SU(2) electrons at fillings 1/3, 4/5 and 3/2 of the n = 2 Landau level, with Yukawa repulsion

Electrons with two degenerate flavours on the infinite plane are confined to the n = 2 Landau level, with ν particles per flux quantum. Lengths are in magnetic lengths ℓ, and energies in e²/ℓ. The pair potential is v(r) = exp(−0.15r)/r, with transform v̂(k) = 2π/√(k² + 0.0225). The level's form factor is F = 1 − x + (1/8)x², with x = k². We bound ε, the least interaction energy per particle less the uniform mean field, over all flavour states, in this projected model.

Bounds are rounded outwards: lower ones and their terms down, and upper ones (the trial states' energies) up. Gaps and percentages come from the printed numbers.

The guiding centres Rⱼ have a structure factor s = ⟨|Σⱼ exp(ik·Rⱼ)|²⟩/N ≥ 0, averaged over angles and without the mean density's peak. Write x = k² and [f] = ∫s f exp(−x/2) dx. A particle has on average aₘ = 2ν − 2(−1)ᵐ + [Lₘ] ≥ 0 partners of relative angular momentum m, with Laguerre's Lₘ(x). Swapping a pair's flavours gives −(−1)ᵐ, so the SU(2) generators' structure factor, also nonnegative, has moments [Lₘ]′ = 3 − (3/2)aₘ for even m and −3 + (1/2)aₘ for odd m. Pairs of holes can't be negative in number either, so aₘ ≥ 12 − 12/ν for odd m and 4 − 4/ν for even m. With U = (1 − x + (1/8)x²)² v̂/(4π), ε = ε₀ + [U]/2, where ε₀ = −½∫U exp(−x/2) dx = −0.33998, rounded down. Since s ≥ 0, any W ≤ U has [W] ≤ [U], and any Y ≥ 0 has [Y] ≥ 0. A certificate is a W whose moment the constraints bound from below. Interval arithmetic proves each inequality for all x > 0.

ν = 1/3.
W = 0.0753L₀ + 0.04335L₂ + 0.0135L₃ + 0.0612L₄ + 0.0097L₅ = 0.20305 − 0.4205x + 0.54805x²/2 − 0.3553x³/6 + 0.1097x⁴/24 − 0.0097x⁵/120 ≤ U
Y = 0.0002L₀ + 0.0001L₂ = 0.0003 − 0.0002x + 0.0001x²/2 ≥ 0

x | 0.5 | 1.2 | 2.4 | 4 | 6.2 | 9.6 | 14.3
U | 0.1952 | 0.0002 | 0.1485 | 0.2493 | 0.0313 | 1.374 | 19.86
W | 0.0542 | −3×10⁻⁶ | 0.0988 | 0.2029 | 0.0300 | 1.261 | 19.86
Y | 0.0002 | 0.0001 | 0.0001 | 0.0003 | 0.0010 | 0.0030 | 0.0077

So [W] − [Y]′ = 0.3124 − 0.4061ν + 0.0756a₀ + 0.0435a₂ + 0.0135a₃ + 0.0612a₄ + 0.0097a₅, and ε ≥ −0.33998 + 0.08851 = −0.25147.

ν = 4/5.
W = 0.0478L₀ + 0.0313L₂ + 0.0468L₄ + 0.0032L₅ = 0.1291 − 0.2658x + 0.3441x²/2 − 0.2192x³/6 + 0.0628x⁴/24 − 0.0032x⁵/120 ≤ U

x | 0.5 | 1.2 | 2.5 | 4 | 7.1 | 9.5 | 15 | 26.7
U | 0.1952 | 0.0002 | 0.1626 | 0.2493 | 0.0076 | 1.253 | 25.74 | 389
W | 0.0348 | 0.0001 | 0.0687 | 0.1231 | 0.0075 | 1.058 | 23.77 | 388

So [W] = 0.2454 − 0.2582ν + 0.0478a₀ + 0.0313a₂ + 0.0468a₄ + 0.0032a₅, and ε ≥ −0.33998 + 0.01942 = −0.32056.

ν = 3/2.
W = 0.053L₀ + 0.034L₂ + 0.052L₄ + 0.006L₅ = 0.145 − 0.306x + 0.406x²/2 − 0.268x³/6 + 0.082x⁴/24 − 0.006x⁵/120 ≤ U

x | 0.5 | 1.2 | 2.4 | 4 | 7.7 | 9.6 | 17.4
U | 0.1952 | 0.0002 | 0.1485 | 0.2493 | 0.0910 | 1.374 | 55.09
W | 0.0374 | −0.0001 | 0.0718 | 0.1338 | 0.0901 | 1.340 | 54.41

So [W] ≥ 0.04033 + 0.053(a₀ − 4/3) + 0.034(a₂ − 4/3) + 0.052(a₄ − 4/3) + 0.006(a₅ − 4), and ε ≥ −0.33998 + 0.02016 = −0.31982.

Upper bounds come from Hartree–Fock states with full flavours and one partly filled. Uniform occupation f of a flavour gives its particles fε₀.

State | ν = 1/3 | ν = 4/5 | ν = 3/2
uniform occupation | −0.1133 | −0.2719 | −0.2833
stripes | −0.2117 (period 6.1) | −0.2981 (period 6.1) | −0.3091 (period 6.2)
triangular Wigner crystal | −0.1957 | −0.3023 (of holes) | −0.3031
triangular crystal of 2-particle bubbles | −0.2204 | −0.3002 (of holes) | −0.3059
triangular crystal of 3-particle bubbles | −0.2142 | −0.2882 (of holes) | −0.3087
triangular crystal of 4-particle bubbles | −0.1903 | – | −0.3082

Optimized lower bounds follow, first from the pair constraints up to a given m, and last with one group of them left out.

Constraints | ν = 1/3 | ν = 4/5 | ν = 3/2 | Time
s ≥ 0 alone | −0.3400 | −0.3400 | −0.3400 | –
m ≤ 1 | −0.3400 | −0.3400 | −0.3400 | 0.1 s
m ≤ 3 | −0.3400 | −0.3400 | −0.3400 | 0.1 s
m ≤ 5 | −0.2508 | −0.3206 | −0.3196 | 0.1 s
m ≤ 7 | −0.2482 | −0.3191 | −0.3196 | 0.2 s
m ≤ 11 | −0.2481 | −0.3191 | −0.3195 | 0.3 s
m ≤ 15 | −0.2481 | −0.3191 | −0.3195 | 0.4 s
m ≤ 19 | −0.2481 | −0.3190 | −0.3195 | 0.5 s
m ≤ 19 without aₘ ≥ 0 | −0.3400 | −0.3400 | −0.3195 | –
m ≤ 19 without the flavour channel | −0.2481 | −0.3191 | −0.3195 | –
m ≤ 19 without hole pairs | – | – | −0.3400 | –

With gaps relative to the best trial energy:
At ν = 1/3, −0.2481 ≤ ε ≤ −0.2204 (13%); at maximal polarization, the pair constraints of the one partly filled flavour give ε ≥ −0.2474.
At ν = 4/5, −0.3190 ≤ ε ≤ −0.3023 (5.5%); at maximal polarization, the pair constraints of the one partly filled flavour give ε ≥ −0.3083.
At ν = 3/2, −0.3195 ≤ ε ≤ −0.3091 (3.4%); at maximal polarization, the pair constraints of the one partly filled flavour give ε ≥ −0.3193.

The first amplitudes at the relaxations' optima are uncertified, and 0 means under 0.0005.

m | 0 | 1 | 2 | 3 | 4 | 5 | 6 | 7
pseudopotential Vₘ | 0.386 | 0.244 | 0.260 | 0.205 | 0.230 | 0.154 | 0.124 | 0.104
ν = 1/3: aₘ with pair constraints | 0 | 1.22 | 0 | 0 | 0 | 0 | 0 | 0
in the best trial state | 0 | 1.04 | 0 | 0.38 | 0 | 1.08 | 0 | 1.63
ν = 4/5: aₘ with pair constraints | 0 | 3.22 | 0 | 2.93 | 0 | 0.79 | 4.23 | 0
in the best trial state | 0 | 3.00 | 0 | 3.04 | 0 | 3.18 | 0 | 3.35
ν = 3/2: aₘ with pair constraints | 1.33 | 4.73 | 1.33 | 4.17 | 1.33 | 4.00 | 1.95 | 5.14